Consistent marginals for the spin-3/2 Heisenberg chain with rhombic anisotropy

Each site n ∈ ℤ has a spin Sₙ of length 3/2 (ħ = 1), and

H = Σₙ [Sₙ·Sₙ₊₁ − 0.25 [(Sˣₙ)² − (Sʸₙ)²]].

Bound the ground-state energy per site, e, by requiring a cluster's density matrix to look translation invariant.

Gaps and percentages come from the printed, rounded numbers, unless stated otherwise.

On S₁…S₄, sharing each term equally among its copies gives

K = (1/3) (S₁·S₂ + S₂·S₃ + S₃·S₄) − (1/16) [(Sˣ₁)² − (Sʸ₁)² + (Sˣ₂)² − (Sʸ₂)² + (Sˣ₃)² − (Sʸ₃)² + (Sˣ₄)² − (Sʸ₄)²],

whose translates add up to H. The sectors of K begin at −3.18572 for even parity of the number of steps down from all spins up and −3.126 for odd. So e ≥ −3.1858 (bounds are verified and rounded outwards). Averaged over translations, the true state has the same reduced density matrix (marginal) on S₁S₂S₃ and S₂S₃S₄, and minimizing ⟨K⟩ under that condition raises the bound to −3.1147. To see what matters, each row below requires one more operator to have the same mean on all its copies in the cluster. Each was picked for its gain and simplicity, from up to 13 tried at that step.

operator | copies' means in the previous optimal density matrix | e ≥ | part of the full gain so far | lost if only this row is dropped (from unrounded values)
(Sˣₙ)²(Sˣₙ₊₁)² | 3.55, 3.14, 3.55 | −3.1344 | 72% | 8%
(Sᶻₙ)²(Sᶻₙ₊₁)² | 2.05, 1.74, 2.05 | −3.1169 | 97% | 1%
SˣₙSˣₙ₊₁ | −1.555, −1.545, −1.555 | −3.1165 | 97% | 1%
(Sᶻₙ)² | 1.184, 1.168, 1.168, 1.184 | −3.1159 | 98% | 0.9%

The multipliers of these conditions add terms that cancel between translates. Rounded, they give the certificate

K′ = 0.25 S₁·S₂ + 0.5 S₂·S₃ + 0.25 S₃·S₄ − 0.125 [(Sˣ₂)² − (Sʸ₂)²] − 0.125 [(Sˣ₃)² − (Sʸ₃)²].

The multiplier of (Sˣₙ)²(Sˣₙ₊₁)² rounds to zero. The multiplier of (Sᶻₙ)²(Sᶻₙ₊₁)² rounds to zero. The multiplier of SˣₙSˣₙ₊₁ rounds to zero. The multiplier of (Sᶻₙ)² rounds to zero. The sectors of K′ begin at −3.11934 for even parity and −3.090 for odd. So e ≥ −3.1194. The last row's −3.1159 uses the multipliers before rounding, and the full −3.1147 uses all the conditions, in separate certificates.

Matrix-product states of bond dimension χ give e ≤ −2.989 (χ = 2), −3.022 (χ = 4) and −3.025 (χ = 8 to 32). The best product state found has −2.632, so the correlation energy is about 0.393. The table's three lower bounds impose no condition, equal means for the terms of H, and equal marginals. The gap from the third to −3.025 is given relative to the correlation energy.

cluster | states | no condition | terms of H | marginals | gap | time
S₁S₂ | 16 | −3.812 | −3.812 | −3.812 | 200% | 0.02 s
S₁S₂S₃ | 64 | −3.214 | −3.141 | −3.138 | 29% | 0.04 s
S₁…S₄ | 256 | −3.1858 | −3.1164 | −3.1147 | 23% | 0.7 s

Hence −3.1147 ≤ e ≤ −3.025. The lower bound comes from the marginals on S₁…S₄, by a separate certificate that is not printed. On S₁…S₄, operators outside H close 2% of the gap left at −3.1164.

uncertified mean | optimum on 4 spins | trial state
Sₙ·Sₙ₊₁ | −2.904 | −2.747
(Sˣₙ)² − (Sʸₙ)² | 0.844 | 1.115
(Sˣₙ)²(Sˣₙ₊₁)² | 3.355 | 3.991
(Sᶻₙ)²(Sᶻₙ₊₁)² | 1.753 | 1.192
SˣₙSˣₙ₊₁ | −1.553 | −1.830
(Sᶻₙ)² | 1.169 | 1.002

The optimum has entropy under 0.01 bits on S₁…S₄ but 1.82 on S₁S₂S₃, a drop that no translation-invariant state can have.

With coefficient g on O = (Sˣₙ)² − (Sʸₙ)², equal marginals within S₁S₂S₃ and freshly optimized trial states with χ ≤ 16 give:

g | e ≥ | e ≤ | product state | gap | ⟨O⟩ at the optimum | in the trial state
−0.125 | −3.038 | −2.899 | −2.439 | 30% | 0.580 | 0.868
−0.25 | −3.138 | −3.025 | −2.632 | 29% | 0.986 | 1.115
−0.375 | −3.271 | −3.174 | −2.827 | 28% | 1.128 | 1.252
−0.5 | −3.419 | −3.336 | −3.025 | 27% | 1.238 | 1.343
−0.75 | −3.749 | −3.687 | −3.426 | 24% | 1.389 | 1.455